Anticommutation bounds for the Kitaev model on a triangular prism

With Pauli matrices X, Y, Z on 6 sites, H is the sum of
−2XᵢXⱼ on i–j = 1–3, 2–5, 4–6
−YᵢYⱼ on i–j = 1–4, 2–3, 5–6
−ZᵢZⱼ on i–j = 1–2, 3–6, 4–5
Bound its lowest eigenvalue E₀.

Bounds are rounded outwards (lower ones down, upper ones up). Percentages come from the printed bounds.

The 9 terms alone give E₀ ≥ −3×2 − 6×1 = −12. If strings P anticommute in pairs, (Σ cP)² = Σ c². Split H into such groups, and add up their minima:
  −2X₁X₃ − Y₁Y₄ − Z₁Z₂ ≥ −√6
  −2X₂X₅ − Y₂Y₃ ≥ −√5
  −2X₄X₆ − Y₅Y₆ − Z₃Z₆ ≥ −√6
  −Z₄Z₅ ≥ −1
So E₀ ≥ −2×√6 − √5 − 1 ≥ −8.136.

Halving some terms between two groups does better:
  −X₁X₃ − 0.5Y₁Y₄ − 0.5Z₁Z₂ ≥ −√1.5
  −X₁X₃ − 0.5Y₂Y₃ − 0.5Z₃Z₆ ≥ −√1.5
  −X₂X₅ − 0.5Y₂Y₃ − 0.5Z₁Z₂ ≥ −√1.5
  −X₂X₅ − 0.5Y₅Y₆ − 0.5Z₄Z₅ ≥ −√1.5
  −X₄X₆ − 0.5Y₁Y₄ − 0.5Z₄Z₅ ≥ −√1.5
  −X₄X₆ − 0.5Y₅Y₆ − 0.5Z₃Z₆ ≥ −√1.5
So E₀ ≥ −6×√1.5 ≥ −7.349.

From above, take a stabilizer state with X₁X₃ = X₂X₅ = X₄X₆ = +1. The other 6 terms average 0, as each anticommutes with one of these (Y₁Y₄ with X₁X₃, Y₂Y₃ with X₁X₃, Y₅Y₆ with X₂X₅, Z₁Z₂ with X₁X₃, Z₃Z₆ with X₁X₃, Z₄Z₅ with X₂X₅). So E₀ ≤ −3×2 = −6.

Diagonalization certifies −6.94180 ≤ E₀ ≤ −6.94179. Relative to that upper bound, the groups are 5.9% off and the stabilizer state 14%. A moment bound minimizes ⟨H⟩ requiring only ⟨O†O⟩ ≥ 0, for O in the span of 1 and:
  the 18 single Paulis (6 moments after symmetry): no gain over −12
  the 9 terms, knowing only which anticommute (Lovász): E₀ ≥ −7.349, 5.9% off
  the terms, with their true products (18 moments): E₀ ≥ −7.349, 5.9% off
  + all strings on a site or bond (51 moments): E₀ ≥ −7.340, 5.7% off
  + products of touching terms (60 moments): E₀ ≥ −7.012, 1.0% off
  + products of any two terms (79 moments): E₀ ≥ −6.970, 0.41% off

Uncertified means of each type of term:
term | Lovász | last relaxation | a ground state
XX | 0.816 | 0.846 | 0.861
YY | 0.408 | 0.315 | 0.243
ZZ | 0.408 | 0.315 | 0.349